Three-index conditions on a few orbitals: triplet PtF₆, (12e, 10o)

The model geometry, chosen for the triplet, is Oh, with these bond lengths in Å: each Pt–F 1.85. H is the Coulomb Hamiltonian of 12 electrons in the 10 natural orbitals of a ³B₃g CASSCF/def2-SVP (core potential on Pt) solution, with 30 inner orbitals (8 ag, 1 b₁g, 1 b₂g, 2 b₃g, 6 b₁u, 6 b₂u, 6 b₃u) kept full. This finite model is defined by its integrals in double precision, and its lower bounds say nothing about the continuum.

Orbitals (D2h labels; main atomic weights; outer means beyond the valence shells):
1 (b₃g): Pt 5d
2 (b₁g): π(Pt–F2, Pt–F5); F2/F5 2p 61%, Pt 5d 36%
3 (b₂g): π(Pt–F1, Pt–F4); F1/F4 2p 61%, Pt 5d 36%
4 (ag): σ(Pt–F); F1/F2/F4/F5 2p 54%, Pt 5d 36%
5 (ag): σ(Pt–F); F1/F2/F4/F5 2p 55%, Pt 5d 42%
6 (b₁g): π*(Pt–F); Pt 5d 58%, F2/F5 2p 30%
7 (b₂g): π*(Pt–F); Pt 5d 58%, F1/F4 2p 30%
8 (ag): σ*(Pt–F); Pt 5d 48%, F1/F2/F4/F5 2p 44%
9 (ag): σ*(Pt–F3, Pt–F6); Pt 5d 42%, F3/F6 2p 22%, F1/F2/F4/F5 2p 20%
10 (ag): partly outer Pt s

The determinant Φ with occupations |2222211000⟩ and unpaired spins up lies at −714.1420 hartree. E is H's lowest triplet eigenvalue, in millihartree (mEh) from there, and −E will be called the correlation energy. On which orbitals must T1 and T2′ be imposed to mend the DQG lower bound?

Energy bounds are rounded outwards (lower ones down, upper ones up). The gaps and percentages that follow come from the printed numbers.

⟨H⟩ is linear in the one- and two-electron density matrices (the moments), so its minimum under conditions that every state obeys is a lower bound, here certified in interval arithmetic. The minimizing moments are called the optimum. With annihilators a, occupations n = a†a and their total N, ⟨B†B⟩ ≥ 0 for any linear combination B of monomials aa (D), a†a† (Q) or a†a (G). For aaa (T1) or a†aa (T2), the three-electron terms cancel in ⟨B†B + BB†⟩ ≥ 0. T2′ is ⟨B†B + CC†⟩ ≥ 0, where C is of type a†aa and B adds single annihilators to it. The moments are averaged over the triplet (Ψ's below, too), and obey the sum rules ⟨S²⟩ = 2 and ⟨X(N − 12)⟩ = 0 for X = 1 or a†a.

Full CI (5,196 ³B₃g functions) gives a state Ψ with the leading weights |2222211000⟩ 0.936, |2122121100⟩ 0.0075, |2212112100⟩ 0.0075, |2221111110⟩ 0.0075, |2121221010⟩ 0.0062, |2211212010⟩ 0.0062 and occupations 1.994, 1.978, 1.978, 1.964, 1.957, 1.021, 1.021, 0.047, 0.036, 0.002. Ψ proves E ≤ −77.182 and is numerically exact, so a lower bound's gap to that is its own slack. DQG gives E ≥ −93.16 in 0.3 s, a gap of 15.978 mEh, or 21% of the correlation energy.

Restricted to k orbitals, T1 and T2′ are matrices with one row for each operator, or k(2k² − k + 1) spin-adapted rows. The DQG optimum, with (uncertified) occupations 1.975, 1.976, 1.976, 1.957, 1.950, 1.027, 1.027, 0.060, 0.045, 0.008, violates them by over 10⁻⁵ on 4 of the 45 pairs, 46 of the 120 triples and 155 of the 210 quadruples of orbitals. An eigenvalue is the least value of a condition's mean square over B with coefficients of norm 1. Each line below adds the conditions on one of the most violated sets to DQG, or on all sets of a size at once, as separate matrices.
orbitals | rows | lowest eigenvalue | E ≥ | DQG gap closed
{4,9} | 14 | −0.0012 | −93.15 | 0.1%
{1,10} | 14 | −0.00069 | −93.15 | 0.1%
{1,5,9} | 48 | −0.0031 | −93.13 | 0.2%
{4,6,9} | 48 | −0.0029 | −93.12 | 0.3%
{4,7,9} | 48 | −0.0029 | −93.12 | 0.3%
{4,5,8,9} | 116 | −0.0057 | −92.48 | 4.3%
{2,5,6,8} | 116 | −0.0044 | −93.12 | 0.3%
{3,5,7,8} | 116 | −0.0044 | −93.12 | 0.3%
{2,4,6,9} | 116 | −0.0042 | −93.09 | 0.4%
all pairs | 630 | – | −93.12 | 0.3%
all triples | 5760 | – | −92.90 | 1.6%

Now grow the best of those quadruples, 4, 5 [σ(Pt–F)], 8 [σ*(Pt–F)] and 9 [σ*(Pt–F3, Pt–F6)], by adding each time the orbital that exposes the lowest eigenvalue. The DQG optimum violates T1 on the set. Take B₁ = a₈↑a₄↓a₄↑, B₂ = a₉↓a₅↑a₄↑ and B₃ = a₈↑a₅↓a₅↑ (braces are anticommutators).
rounded mean of | Ψ | DQG
{B₁†, B₁} = n₄↑n₄↓n₈↑ + (1−n₄↑)(1−n₄↓)(1−n₈↑) = 1 − n₄↑ − n₄↓ − n₈↑ + n₄↑n₄↓ + n₄↑n₈↑ + n₄↓n₈↑ | 0.0189 | 0.0209
{B₂†, B₂} = n₄↑n₅↑n₉↓ + (1−n₄↑)(1−n₅↑)(1−n₉↓) | 0.0102 | 0.0052
{B₃†, B₃} = n₅↑n₅↓n₈↑ + (1−n₅↑)(1−n₅↓)(1−n₈↑) | 0.0049 | 0.0024
{B₁†, B₂} = [n₄↑ + (1−n₄↑)]a†₄↓a†₈↑a₉↓a₅↑ = a†₄↓a†₈↑a₉↓a₅↑ | 0.0093 | 0.0106
{B₁†, B₃} = [n₈↑ + (1−n₈↑)]a†₄↑a†₄↓a₅↓a₅↑ = a†₄↑a†₄↓a₅↓a₅↑ | 0.0037 | 0.0034
{B₂†, B₃} = −[n₅↑ + (1−n₅↑)]a†₄↑a†₉↓a₈↑a₅↓ = −a†₄↑a†₉↓a₈↑a₅↓ | −0.0005 | −0.0026
For B = B₁ − 2B₂ − 2B₃, the last column gives ⟨B†B + BB†⟩ = 0.0209 + 4×0.0052 + 4×0.0024 − 4×0.0106 − 4×0.0034 − 8×0.0026 = −0.0255, against 0.0233 in Ψ.
The DQG optimum violates T2′ on the set. Take B₁ = a†₉↓a₈↑a₄↑ and B₂ = a†₉↓a₉↑a₅↑.
rounded mean of | Ψ | DQG
{B₁†, B₁} = n₄↑n₈↑(1−n₉↓) + (1−n₄↑)(1−n₈↑)n₉↓ = n₉↓ + n₄↑n₈↑ − n₄↑n₉↓ − n₈↑n₉↓ | 0.0191 | 0.0210
{B₂†, B₂} = n₅↑n₉↑(1−n₉↓) + (1−n₅↑)(1−n₉↑)n₉↓ | 0.0127 | 0.0080
{B₁†, B₂} = [(1−n₉↓) + n₉↓]a†₄↑a†₈↑a₉↑a₅↑ = a†₄↑a†₈↑a₉↑a₅↑ | 0.0140 | 0.0157
In the last column the cross term's size exceeds the Cauchy–Schwarz limit √(0.0210×0.0080) = 0.0130. For B = B₁ − 2B₂, ⟨B†B + BB†⟩ = 0.0210 + 4×0.0080 − 4×0.0157 = −0.0098, against 0.0139 in Ψ. With 116 rows on {4,5,8,9} (0.5 s), E ≥ −92.48: 4.3% of the DQG gap is closed.

Adding orbital 1, 2, 3, 6, 7 or 10 would expose an eigenvalue of −0.0035, −0.0011, −0.0011, −0.0068, −0.0068 or −0.0036, so 6 [π*(Pt–F)] is next. The previous optimum violates T1 on the enlarged set. Take B₁ = a₆↓a₆↑a₄↑, B₂ = a₆↓a₆↑a₅↑, B₃ = a₉↑a₈↓a₄↑ and B₄ = a₈↓a₈↑a₅↑, with {B₁†, B₄} = {B₂†, B₃} = 0.
rounded mean of | Ψ | optimum
{B₁†, B₁} = n₄↑n₆↑n₆↓ + (1−n₄↑)(1−n₆↑)(1−n₆↓) = 1 − n₄↑ − n₆↑ − n₆↓ + n₄↑n₆↑ + n₄↑n₆↓ + n₆↑n₆↓ | 0.017184 | 0.021984
{B₂†, B₂} = n₅↑n₆↑n₆↓ + (1−n₅↑)(1−n₆↑)(1−n₆↓) | 0.016497 | 0.020000
{B₃†, B₃} = n₄↑n₈↓n₉↑ + (1−n₄↑)(1−n₈↓)(1−n₉↑) | 0.004763 | 0.005076
{B₄†, B₄} = n₅↑n₈↑n₈↓ + (1−n₅↑)(1−n₈↑)(1−n₈↓) | 0.003907 | 0.004717
{B₁†, B₂} = [n₆↑n₆↓ − (1−n₆↑)(1−n₆↓)]a†₄↑a₅↑ = −(1 − n₆↑ − n₆↓)a†₄↑a₅↑ | 0.003420 | −0.000595
{B₁†, B₃} = [n₄↑ + (1−n₄↑)]a†₆↑a†₆↓a₉↑a₈↓ = a†₆↑a†₆↓a₉↑a₈↓ | −0.000072 | −0.004295
{B₂†, B₄} = [n₅↑ + (1−n₅↑)]a†₆↑a†₆↓a₈↓a₈↑ = a†₆↑a†₆↓a₈↓a₈↑ | 0.000002 | −0.006948
{B₃†, B₄} = −[n₈↓ + (1−n₈↓)]a†₄↑a†₉↑a₈↑a₅↑ = −a†₄↑a†₉↑a₈↑a₅↑ | −0.003405 | −0.003095
For B = 2B₁ + 5B₂ + 10B₃ + 14B₄, the last column gives ⟨B†B + BB†⟩ = 4×0.021984 + 25×0.020000 + 100×0.005076 + 196×0.004717 − 20×0.000595 − 40×0.004295 − 140×0.006948 − 280×0.003095 = −0.002952, against 0.835633 in Ψ.
The previous optimum violates T2′ on the enlarged set. Take B₁ = a†₆↑a₈↑a₅↑ and B₂ = a†₆↑a₉↑a₄↑.
rounded mean of | Ψ | optimum
{B₁†, B₁} = n₅↑(1−n₆↑)n₈↑ + (1−n₅↑)n₆↑(1−n₈↑) = n₆↑ − n₅↑n₆↑ + n₅↑n₈↑ − n₆↑n₈↑ | 0.00531 | 0.00444
{B₂†, B₂} = n₄↑(1−n₆↑)n₉↑ + (1−n₄↑)n₆↑(1−n₉↑) | 0.00512 | 0.00172
{B₁†, B₂} = [(1−n₆↑) + n₆↑]a†₅↑a†₈↑a₉↑a₄↑ = a†₅↑a†₈↑a₉↑a₄↑ | 0.00341 | 0.00309
In the last column the cross term's size exceeds the Cauchy–Schwarz limit √(0.00444×0.00172) = 0.00276. For B = B₁ − 2B₂, ⟨B†B + BB†⟩ = 0.00444 + 4×0.00172 − 4×0.00309 = −0.00104, against 0.01215 in Ψ. With 230 rows on {4,5,6,8,9} (0.6 s), E ≥ −92.15: 6.3% of the DQG gap is closed.

Adding orbital 1, 2, 3, 7 or 10 would expose an eigenvalue of −0.0042, −0.0069, −0.0017, −0.0068 or −0.0037, so 2 [π(Pt–F2, Pt–F5)] is next. The previous optimum violates T2′ on the enlarged set. Take B₁ = a†₅↓a₄↑a₂↑, B₂ = a†₆↓a₈↑a₄↑ and B₃ = a†₂↓a₅↑a₄↑.
rounded mean of | Ψ | optimum
{B₁†, B₁} = n₂↑n₄↑(1−n₅↓) + (1−n₂↑)(1−n₄↑)n₅↓ = n₅↓ + n₂↑n₄↑ − n₂↑n₅↓ − n₄↑n₅↓ | 0.01644 | 0.01850
{B₂†, B₂} = n₄↑(1−n₆↓)n₈↑ + (1−n₄↑)n₆↓(1−n₈↑) | 0.01504 | 0.01668
{B₃†, B₃} = (1−n₂↓)n₄↑n₅↑ + n₂↓(1−n₄↑)(1−n₅↑) | 0.00580 | 0.00208
{B₁†, B₂} = −[n₄↑ + (1−n₄↑)]a†₂↑a†₆↓a₈↑a₅↓ = −a†₂↑a†₆↓a₈↑a₅↓ | 0.00023 | 0.00058
{B₁†, B₃} = [n₄↑ + (1−n₄↑)]a†₂↑a†₂↓a₅↓a₅↑ = a†₂↑a†₂↓a₅↓a₅↑ | 0.00090 | 0.00224
{B₂†, B₃} = [n₄↑ + (1−n₄↑)]a†₂↓a†₈↑a₆↓a₅↑ = a†₂↓a†₈↑a₆↓a₅↑ | 0.00535 | 0.00596
For B = B₁ + 2B₂ − 6B₃, the last column gives ⟨B†B + BB†⟩ = 0.01850 + 4×0.01668 + 36×0.00208 + 4×0.00058 − 12×0.00224 − 24×0.00596 = −0.00750, against 0.14712 in Ψ. With 402 rows on {2,4,5,6,8,9} (0.9 s), E ≥ −91.27: 12% of the DQG gap is closed.

Adding orbital 1, 3, 7 or 10 would expose an eigenvalue of −0.0047, −0.0020, −0.0078 or −0.0050, so 7 [π*(Pt–F)] is next. The previous optimum violates T1 on the enlarged set. Take B₁ = a₇↓a₇↑a₅↑, B₂ = a₉↑a₈↓a₄↑ and B₃ = a₈↓a₈↑a₅↑, with {B₁†, B₂} = 0.
rounded mean of | Ψ | optimum
{B₁†, B₁} = n₅↑n₇↑n₇↓ + (1−n₅↑)(1−n₇↑)(1−n₇↓) = 1 − n₅↑ − n₇↑ − n₇↓ + n₅↑n₇↑ + n₅↑n₇↓ + n₇↑n₇↓ | 0.0165 | 0.0186
{B₂†, B₂} = n₄↑n₈↓n₉↑ + (1−n₄↑)(1−n₈↓)(1−n₉↑) | 0.0048 | 0.0057
{B₃†, B₃} = n₅↑n₈↑n₈↓ + (1−n₅↑)(1−n₈↑)(1−n₈↓) | 0.0039 | 0.0043
{B₁†, B₃} = [n₅↑ + (1−n₅↑)]a†₇↑a†₇↓a₈↓a₈↑ = a†₇↑a†₇↓a₈↓a₈↑ | 0.0000 | −0.0081
{B₂†, B₃} = −[n₈↓ + (1−n₈↓)]a†₄↑a†₉↑a₈↑a₅↑ = −a†₄↑a†₉↑a₈↑a₅↑ | −0.0034 | −0.0035
For B = B₁ + B₂ + 2B₃, the last column gives ⟨B†B + BB†⟩ = 0.0186 + 0.0057 + 4×0.0043 − 4×0.0081 − 4×0.0035 = −0.0049, against 0.0233 in Ψ.
The previous optimum violates T2′ on the enlarged set. Take B₁ = a†₇↓a₅↓a₅↑, B₂ = a†₇↑a₈↑a₅↑ and B₃ = a†₇↑a₉↑a₄↑, with {B₁†, B₃} = 0.
rounded mean of | Ψ | optimum
{B₁†, B₁} = n₅↑n₅↓(1−n₇↓) + (1−n₅↑)(1−n₅↓)n₇↓ = n₇↓ + n₅↑n₅↓ − n₅↑n₇↓ − n₅↓n₇↓ | 0.48041 | 0.47921
{B₂†, B₂} = n₅↑(1−n₇↑)n₈↑ + (1−n₅↑)n₇↑(1−n₈↑) | 0.00531 | 0.00487
{B₃†, B₃} = n₄↑(1−n₇↑)n₉↑ + (1−n₄↑)n₇↑(1−n₉↑) | 0.00512 | 0.00281
{B₁†, B₂} = [n₅↑ + (1−n₅↑)]a†₅↓a†₇↑a₈↑a₇↓ = a†₅↓a†₇↑a₈↑a₇↓ | 0.01502 | 0.02502
{B₂†, B₃} = [(1−n₇↑) + n₇↑]a†₅↑a†₈↑a₉↑a₄↑ = a†₅↑a†₈↑a₉↑a₄↑ | 0.00341 | 0.00352
For B = B₁ − 13B₂ + 14B₃, the last column gives ⟨B†B + BB†⟩ = 0.47921 + 169×0.00487 + 196×0.00281 − 26×0.02502 − 364×0.00352 = −0.07880, against 0.74956 in Ψ. With 644 rows on {2,4,5,6,7,8,9} (1.1 s), E ≥ −90.64: 16% of the DQG gap is closed.

Adding orbital 1, 3 or 10 would expose an eigenvalue of −0.0087, −0.0070 or −0.0052, so 1 [Pt 5d] is next. With 968 rows on {1,2,4,5,6,7,8,9} (1.8 s), E ≥ −88.01: 32% of the DQG gap is closed.

Adding orbital 3 or 10 would expose an eigenvalue of −0.011 or −0.0075, so 3 [π(Pt–F1, Pt–F4)] is next. With 1,386 rows on {1,2,3,4,5,6,7,8,9} (3.6 s), E ≥ −83.72: 59% of the DQG gap is closed.

Orbital 10 [partly outer Pt s] comes last. With 1,910 rows on {1,2,3,4,5,6,7,8,9,10} (9.6 s), E ≥ −78.099: 94% of the DQG gap is closed, and 0.917 mEh (1.2% of the correlation energy) is left.

Leaving one orbital out loses part of the full gain, from DQG to T1 and T2′ on all orbitals:
orbital | occupation in Ψ | E ≥ | share of the full gain lost
1 [Pt 5d] | 1.994 | −85.40 | 48%
2 [π(Pt–F2, Pt–F5)] | 1.978 | −83.82 | 38%
3 [π(Pt–F1, Pt–F4)] | 1.978 | −83.82 | 38%
4 [σ(Pt–F)] | 1.964 | −87.80 | 64%
5 [σ(Pt–F)] | 1.957 | −88.56 | 69%
6 [π*(Pt–F)] | 1.021 | −85.49 | 49%
7 [π*(Pt–F)] | 1.021 | −85.49 | 49%
8 [σ*(Pt–F)] | 0.047 | −88.92 | 72%
9 [σ*(Pt–F3, Pt–F6)] | 0.036 | −87.84 | 65%
10 [partly outer Pt s] | 0.002 | −83.72 | 37%

So 9 of the 10 orbitals, with 73% of the rows, bring 63% of what all 10 gain.